Six pairs in 12 random-matrix levels, with constant pairing

A grain has 12 twofold levels at ε₁, …, ε₁₂ = 0, 1.2, 1.9, 2.9, 4.1, 5.5, 6.1, 7.5, 9.2, 9.4, 9.6, 11. With b_i† creating a pair in level i and n_i = b_i†b_i = 0 or 1, H = Σ 2ε_i n_i − Σ G_ij b_i†b_j, where G_ij = 0.8 for all i and j. Bound the lowest energy E of 12 electrons that are all paired (924 states).

Bounds are rounded outwards (lower ones down, upper ones up). Gaps come from the printed numbers.

The best single filling of six levels gives E ≤ 31.2 − 4.8 = 26.4. Second-order perturbation theory lowers that by 0.8²/1.2 + 0.8²/4 + 0.8²/4 + 0.8²/6.4 + … (36 terms) ≈ 2.626, to 23.774, which the bounds below show to be over E. ⟨H⟩ is linear in the positive matrix P_ij = ⟨b_i†b_j⟩ of trace 6, and a single pair's energies are ≥ −2.95, 1.21, 3.19, 5.14, …, so E ≥ 6·(−2.95) = −17.70. Yang's cap of 6·7/12 = 7/2 on P's eigenvalues gives E ≥ (7/2)·(−2.95) + (5/2)·1.21 ≥ −7.30.

Projected BCS gives E ≤ 19.496 and diagonalization gives E ≤ 19.418, a gain of 6.982 on the single filling, and gaps are shares of that. Minimizing ⟨H⟩ under more and more conditions that every state obeys (⪰ 0 marks a Gram matrix) gives lower bounds:
(1) P ⪰ 0, ⟨n_i⟩ ≤ 1 and Σ⟨n_i⟩ = 6 (78 moments, 30 ms): E ≥ −11.215, gap 439%. This optimum has |P(1,2)| = 1.00, above √((1 − ⟨n₁⟩)(1 − ⟨n₂⟩)) = √((1 − 1.00)(1 − 1.00)), which (2) forbids.
(2) Holes, ⟨b_i b_j†⟩ ⪰ 0 (78 moments, 40 ms): E ≥ 10.311, gap 130%.
(3) Positive density matrices for all 66 sets of two levels (144 moments, 0.2 s): E ≥ 10.311, no gain to these digits.
(4) ⟨n_i n_j⟩ ⪰ 0 and Σ_j ⟨n_i n_j⟩ = 6⟨n_i⟩ (144 moments, 0.2 s): E ≥ 19.114, gap 4.4%.
(5) The 24 matrices ⟨m b_i†b_j + (1 − m) b_j b_i†⟩ ⪰ 0, with m = n_k or 1 − n_k and i, j ≠ k (144 moments, 0.3 s): E ≥ 19.114, no gain to these digits.
(6) Both halves of (5) separately, with Σ_(k≠i,j) ⟨n_k b_i†b_j⟩ = 5 P_ij for i ≠ j (804 moments, 0.8 s): E ≥ 19.129, gap 4.1%.
At (5), dropping (2) gives 19.012, (3) gives 11.671 and (4) gives 16.061.

Some of the moments at some of these optima (uncertified), beside the trial states':
optimum | (1) | (2) | (4) | projected BCS | diagonalization
⟨n₁⟩ | 1.00 | 0.69 | 0.93 | 0.93 | 0.93
⟨n₃⟩ | 1.00 | 0.50 | 0.88 | 0.88 | 0.88
⟨n₄⟩ | 1.00 | 0.50 | 0.84 | 0.83 | 0.83
⟨n₅⟩ | 0.70 | 0.50 | 0.75 | 0.74 | 0.75
⟨n₆⟩ | 0.37 | 0.50 | 0.56 | 0.55 | 0.55
⟨n₇⟩ | 0.30 | 0.50 | 0.43 | 0.44 | 0.44
⟨n₈⟩ | 0.19 | 0.50 | 0.24 | 0.25 | 0.25
⟨n₉⟩ | 0.12 | 0.50 | 0.14 | 0.14 | 0.14
⟨n₁₀⟩ | 0.12 | 0.50 | 0.13 | 0.13 | 0.13
⟨n₁₂⟩ | 0.09 | 0.30 | 0.08 | 0.08 | 0.08
P(6,1) | 0.61 | 0.39 | 0.13 | 0.15 | 0.14
P(6,5) | 0.51 | 0.50 | 0.24 | 0.25 | 0.25
P(6,7) | 0.33 | 0.50 | 0.39 | 0.30 | 0.31
P(6,8) | 0.27 | 0.50 | 0.26 | 0.26 | 0.26
P(6,12) | 0.18 | 0.39 | 0.14 | 0.16 | 0.16
P's top eigenvalue | 6.00 | 5.61 | 2.34 | 2.32 | 2.31

In all, E is 19.129 to 19.418, with the lower bound from step (6), whose own certificate isn't printed. Other sectors are bounded by separate runs of step (6) and of the trial states. A single electron added to level 7 blocks it and brings ε = 6.1, for an energy of 28.359 to 28.577, while 6 pairs have 19.129 to 19.418 and 7 have 31.121 to 31.395. The first minus the mean of the other two, an odd–even difference, is 2.952 to 3.452, so an unpaired electron in this level costs energy.